A relativistic kinetic energy with a linear-plus-quartic potential on the line

(a) A particle on the line has H = √(p² + M²) + V with M = 1/2 and V = 2x⁴ + 2|x| (ħ = c = 1). Enclose its lowest energy E₀.
(b) Enclose its lowest energy E₀ among odd states. The rest is as in (a).

Bounds are rounded outwards (lower ones down, upper ones up), and Kato's constant is rounded down. Gaps and percentages come from the rounded numbers as printed.

(a) As e^(−t|p|) preserves positivity, Barta's |p| ≥ (|p|φ)/φ holds for φ > 0. On the Poisson kernel b(b² + x²)^(−1), |p| acts as −∂/∂b. Take x > 0, since all terms are even. By Cauchy–Schwarz, √(p² + M²) ≥ k|p| + M√(1 − k²) for 0 ≤ k ≤ 1.

φ = (25/64 + x²)^(−1) gives |p| ≥ (5/8 − 8x²/5)/(25/64 + x²). With k = 12/13 and U = V + (12/13)((5/8 − 8x²/5)/(25/64 + x²)),
  (64x² + 25)(U − 57/40) = 128x⁶ + 50x⁴ + 128x³ − 12072x²/65 + 50x + 135/104 = (x − 1/2)²(128x⁴ + 6928x³/65 + 7762x²/65 + 2870x/13 + 135/26) + 1392x⁵/65 + 336x⁴/65 ≥ 0
so E₀ ≥ 57/40 + 5/26 = 841/520 > 1.61.

Upper bound. The state ψ = e^(−a²x²/2) has ⟨H⟩ ≤ √(a²/2 + 1/4) + 3/(2a⁴) + 2/(√π·a), by concavity of the root. That is least near a = 1.81, and a = 5/3 gives E₀ ≤ √59/6 + 243/1250 + 6/(5√π) < 2.16.

So 1.61 ≤ E₀ ≤ 2.16, a gap of 38% of the height above M + min V (1.45). Numerically (uncertified) E₀ ≈ 1.946. On the same scale the lower bound misses it by 23%, and the upper by 15%.

(b) Writing ψ = xf(|x|) makes f a radial function in 3 dimensions, on which |p| acts as it does there. On the Poisson kernel b(b² + x²)^(−2), and on its integral over b, |p| acts as −∂/∂b.

Kato's inequality has the constant 2/π > 5/8 here, so |p| ≥ (5/8)/x. With k = 12/13 and U = V + (12/13)((5/8)/x),
  x(U − 9/4) = 2x⁵ + 2x² − 9x/4 + 15/26 = x(x − 1/2)²(2x² + 2x + 3/2) + 3(x − 7/16)² + 9/3328 ≥ 0
so E₀ ≥ 9/4 + 5/26 = 127/52 > 2.44.

φ = (9/25 + x²)^(−1) gives |p| ≥ (6/5)/(9/25 + x²). With k = 24/25 and U = V + (24/25)((6/5)/(9/25 + x²)),
  (25x² + 9)(U − 3) = 50x⁶ + 18x⁴ + 50x³ − 75x² + 18x + 9/5 = x(x − 1/2)²(50x³ + 50x² + 111x/2 + 93) + (33/8)(x − 7/11)² + 57/440 ≥ 0
so E₀ ≥ 3 + 7/50 = 157/50 = 3.14.

φ = (16/25 + x²)^(−2) gives |p| ≥ (12/5 − 5x²/4)/(16/25 + x²). With k = 24/25 and U = V + (24/25)((12/5 − 5x²/4)/(16/25 + x²)),
  (25x² + 16)(U − 83/25) = 50x⁶ + 32x⁴ + 50x³ − 113x² + 32x + 112/25 = (x − 3/5)²(50x⁴ + 60x³ + 86x² + 3520x/27 + 112/9) + 166x³/135 + x²/25 ≥ 0
so E₀ ≥ 83/25 + 7/50 = 173/50 = 3.46.

Upper bound. The state f = e^(−a²x²/2) has ⟨H⟩ ≤ √(3a²/2 + 1/4) + 15/(2a⁴) + 4/(√π·a), by concavity of the root. That is least near a = 2.12, and a = 2 gives E₀ ≤ 5/2 + 15/32 + 2/√π = 95/32 + 2/√π < 4.10.

So 3.46 ≤ E₀ ≤ 4.10, a gap of 19% of the height above M + min V (3.39). Numerically (uncertified) E₀ ≈ 3.888. On the same scale the lower bounds 2.44, 3.14 and 3.46 miss it by 43%, 22% and 13%, and the upper by 6.3%.